Bounds on the spin states of a dimer of face-sharing t₂g ions with nine electrons

The cluster has six orbitals and nine electrons, with model parameters in eV:
- ion A: orbitals a, e and e′ at ε = 0; U = 5, J = 0.8
- ion B: orbitals a, e and e′ at ε = −1; U = 5, J = 0.8
Each atom has Σ εᵢnᵢ + U Σ nᵢ↑nᵢ↓, plus Kanamori's (U − 5J/2)nᵢnⱼ − 2J Sᵢ·Sⱼ + J(c†ᵢ↑c†ᵢ↓cⱼ↓cⱼ↑ + h.c.) for each pair of its orbitals. The hopping −t Σσ (c†ᵢσ cⱼσ + h.c.) has t = 0.6 for A(a)–B(a); t = −0.15 for A(e)–B(e) and A(e′)–B(e′).

E(S) is this finite model's lowest energy with total spin S, measured from 48.6 eV, the rounded minimum without hopping. Which spin is lowest, and how much of the Hilbert space does a proof need?

Bounds are rounded outwards (lower ones down, upper ones up, after a tiny safety margin that can shift even round values). Differences and percentages come from the printed numbers.

Write n(s) for an atom with n electrons and spin s. The atomic multiplets used below are
- A: 3(3/2) at 7.8; 3(1/2) at 10.2 and 11.8; 4(1) at 19.6; 4(0) at 21.2 and 23.6; 5(1/2) at 34; 6(0) at 51
- B: 3(3/2) at 4.8; 3(1/2) at 7.2 and 8.8; 4(1) at 15.6; 4(0) at 17.2 and 19.6; 5(1/2) at 29; 6(0) at 45

Sort the states of spin S into classes by the multiplet on each atom. If a state's parts have lengths xₖ, then ⟨H⟩ ≥ Σ fₖxₖ² − 2Σ τₖₗxₖxₗ, where fₖ is class k's atomic energy and τₖₗ, for l < k, is the norm of the hopping between two classes. So this comparison matrix's lowest eigenvalue bounds E(S) from below. H also conserves the parity of the electron count in each of {A(a), B(a)}, {A(e), B(e)} and {A(e′), B(e′)}, so each parity sector can have its own matrix, and E(S) is at least the least of their bounds. Numerically a lowest state lies in (even, odd, even) for S = 1/2 and (odd, odd, odd) for S = 3/2. There the matrix has 10 classes for S = 1/2 and four classes for S = 3/2.

class | A B | f | τ to earlier rows, S = 1/2 | τ to earlier rows, S = 3/2 | x² at the bound, S = 3/2 | true weight
1 | 4(1) 5(1/2) | 0 | – | – | 0.793 | 0.799
2 | 5(1/2) 4(1) | 1 | 0.0750 to 1 | 0.667 to 1 | 0.191 | 0.192
3 | 4(0) 5(1/2) | 1.6 | 0.619 to 2 | no such state | – | –
4 | 5(1/2) 4(0) | 2.6 | 0.619 to 1, 0.402 to 3 | no such state | – | –
5 | 4(0) 5(1/2) | 4 | 0.437 to 2, 0.262 to 4 | no such state | – | –
6 | 3(3/2) 6(0) | 4.2 | no such state | 0.636 to 1 | 0.015 | 0.008
7 | 5(1/2) 4(0) | 5 | 0.437 to 1, 0.262 to 3, 0.0500 to 5 | no such state | – | –
8 | 3(1/2) 6(0) | 6.6 | 0.536 to 1, 0.344 to 3 | no such state | – | –
9 | 6(0) 3(3/2) | 7.2 | no such state | 0.636 to 2 | 0.001 | 0.0005
10 | 3(1/2) 6(0) | 8.2 | 0.536 to 1, 0.321 to 3, 0.122 to 5 | no such state | – | –
11 | 6(0) 3(1/2) | 9.6 | 0.536 to 2, 0.344 to 4 | no such state | – | –
12 | 6(0) 3(1/2) | 11.2 | 0.536 to 2, 0.321 to 4, 0.122 to 7 | no such state | – | –

With their entries unrounded, the matrices' lowest eigenvalues are at least −0.283 and −0.415. Next, keep all states below a cut in f. Alone they give an upper bound. Keeping their coupling to the rest, whose own block is replaced by floors from its comparison matrix, gives a lower bound. For S = 3/2 the cuts keep 9, 18, 19 and 20 of 20 states. The last row is a verified diagonalization, and the others took 0.1 s in all.

method | E(1/2) | E(3/2)
classes by charge alone | ≥ −0.648 | ≥ −0.415
classes by multiplet | ≥ −0.433 | ≥ −0.415
classes by multiplet and parity | ≥ −0.299 | ≥ −0.415
cut at 1 eV | [−0.299, 0.001] | [−0.415, 0.001]
cut at 3 eV | [−0.259, −0.191] | [−0.369, −0.333]
cut at 6 eV | [−0.259, −0.191] | [−0.369, −0.364]
cut at 10 eV | [−0.259, −0.257] | [−0.369, −0.368]
all states | [−0.2585, −0.2584] | [−0.3684, −0.3683]

For S = 3/2 the multiplet bound in the sector shown misses the last row's upper end by 0.0467 eV, or 13% of |E(3/2)|, which measures the gain from hopping. Making the true state's couplings between classes all negative changes nothing, so the slack comes from its parts not attaining the norms and floors. The ground state is a quartet, and the doublet is 109.8 to 110.0 meV higher. Given its upper bound, the rows down to classes by multiplet and parity already exclude the other spin shown.

With every hopping scaled, the bound by multiplet and parity and a numerical eigenvector give these brackets.

factor | E(1/2) | E(3/2) | width/|E(3/2)|
0.25 | [−0.0179, −0.0162] | [−0.0331, −0.0295] | 12%
0.5 | [−0.0725, −0.0651] | [−0.124, −0.110] | 13%
1.5 | [−0.668, −0.569] | [−0.784, −0.690] | 14%
2 | [−1.163, −0.977] | [−1.192, −1.043] | 14%